Proving the ground-state spin of a dimer of corner-sharing t₂g ions with five electrons as the hopping varies

The cluster has six orbitals and five electrons, with model parameters in eV:
- ions A and B: orbitals xz, yz and xy at ε = 0, with yz and xy raised by 0.5; U = 2.5, J = 0.5
Each atom has Σ εᵢnᵢ + U Σ nᵢ↑nᵢ↓, plus Kanamori's (U − 5J/2)nᵢnⱼ − 2J Sᵢ·Sⱼ + J(c†ᵢ↑c†ᵢ↓cⱼ↓cⱼ↑ + h.c.) for each pair of its orbitals. The hopping −t Σσ (c†ᵢσ cⱼσ + h.c.) has t = 0.7 for A(xz)–B(xz) and A(yz)–B(yz).

Let H(λ) be this Hamiltonian with every hopping multiplied by λ. E(S) is the finite model's lowest energy with five electrons and total spin S. Which spin is lowest at each point of 0.2 ≤ λ ≤ 1.6?

Lower bounds are rounded down (after a tiny safety margin that can shift even round values), intervals where the spin is proved are rounded inwards, and those that contain a crossing outwards. Percentages come from the printed intervals.

Values on a grid prove nothing in between, but each E is a minimum of functions linear in λ, and so is concave. It therefore lies above the chord through any two lower bounds, between their points, and below the straight line ⟨H(λ)⟩ of any one trial state, whose slope is that state's hopping energy per unit λ. The lower bounds below come from verified Cholesky factorizations (the numbers of multiplets are 210 for S = 1/2, 84 for S = 3/2 and six for S = 5/2; 0.2 s in all), and the lines from the lowest state at each point, rounded upwards.

λ | E(1/2) ≥ | line above E(1/2) | E(3/2) ≥ | line above E(3/2) | E(5/2) ≥ | line above E(5/2)
0.2 | 5.4225 | 5.5303 − 0.5382λ | 5.3873 | 5.5193 − 0.6594λ | 5.3599 | 5.5001 − 0.6999λ
0.47 | 5.2260 | 5.6521 − 0.9063λ | 5.1739 | 5.6077 − 0.9227λ | 5.1709 | 5.5001 − 0.6999λ
0.5 | 5.1983 | 5.6698 − 0.9428λ | 5.1458 | 5.6222 − 0.9526λ | 5.1499 | 5.5001 − 0.6999λ
0.8 | 4.8662 | 5.8706 − 1.2554λ | 4.8152 | 5.8146 − 1.2491λ | 4.9399 | 5.5001 − 0.6999λ
1 | 4.5681 | 6.3137 − 1.7455λ | 4.5471 | 5.9744 − 1.4271λ | 4.7999 | 5.5001 − 0.6999λ
1.06 | 4.4612 | 6.3878 − 1.8174λ | 4.4601 | 6.0235 − 1.4748λ | 4.7579 | 5.5001 − 0.6999λ
1.1 | 4.3876 | 6.4364 − 1.8625λ | 4.4005 | 6.0559 − 1.5048λ | 4.7299 | 5.5001 − 0.6999λ
1.6 | 3.3455 | 6.9605 − 2.2593λ | 3.5734 | 6.4089 − 1.7721λ | 4.3799 | 5.5001 − 0.6999λ

The lines above E(1/2) from λ = 1.1 and 1.6 meet at λ ≈ 1.32082, at a height of 3.9764. The nearest rival chord, under E(3/2), is at 4.0352 there and clears both ends too, so S = 1/2 on that whole interval. Between λ = 0.47 and 0.5, the chord under E(3/2) minus the line 5.5001 − 0.6999λ above E(5/2) goes from 0.002753 to −0.00435, which gives S = 5/2 from 0.47 up to 0.4816. Between λ = 0.5 and 0.47, the chord under E(5/2) minus the line 5.6222 − 0.9526λ above E(3/2) goes from 0.0040 to −0.003578, which gives S = 3/2 from 0.5 down to 0.485. Between λ = 1.1 and 1.06, the chord under E(3/2) minus the line 6.4364 − 1.8625λ above E(1/2) goes from 0.01285 to −0.00205, which gives S = 1/2 from 1.1 down to 1.066. The points were chosen one at a time, each near the middle of a long stretch that was still open. Using every interval's chords and the lines from its two ends, they decide this much:

point added | proved | share of the range left open
0.2 and 1.6 | S = 5/2 on (0.2, 0.24); S = 1/2 on (1.37, 1.6) | 81%
1 | S = 5/2 on (0.2, 0.27); S = 3/2 on (0.95, 1.03); S = 1/2 on (1.18, 1.6) | 59%
0.5 | S = 5/2 on (0.2, 0.45); S = 3/2 on (0.49, 0.67) and (0.88, 1.03); S = 1/2 on (1.18, 1.6) | 29%
0.8 | S = 5/2 on (0.2, 0.45); S = 3/2 on (0.49, 1.03); S = 1/2 on (1.18, 1.6) | 14%
1.1 | S = 5/2 on (0.2, 0.458); S = 3/2 on (0.485, 1.056); S = 1/2 on (1.068, 1.6) | 2.8%
0.47 | S = 5/2 on (0.2, 0.481); S = 3/2 on (0.485, 1.056); S = 1/2 on (1.068, 1.6) | 1.1%
1.06 | S = 5/2 on (0.2, 0.4816); S = 3/2 on (0.4841, 1.0627); S = 1/2 on (1.0639, 1.6) | 0.26%

The sextet and the quartet cross somewhere in 0.4816 ≤ λ ≤ 0.4841. At λ = 0.47 their lines' slopes are −0.6999 and −0.9227, so raising λ favours the quartet. The quartet and the doublet cross somewhere in 1.0627 ≤ λ ≤ 1.0639. At λ = 1.06 their lines' slopes are −1.4748 and −1.8174, so raising λ favours the doublet.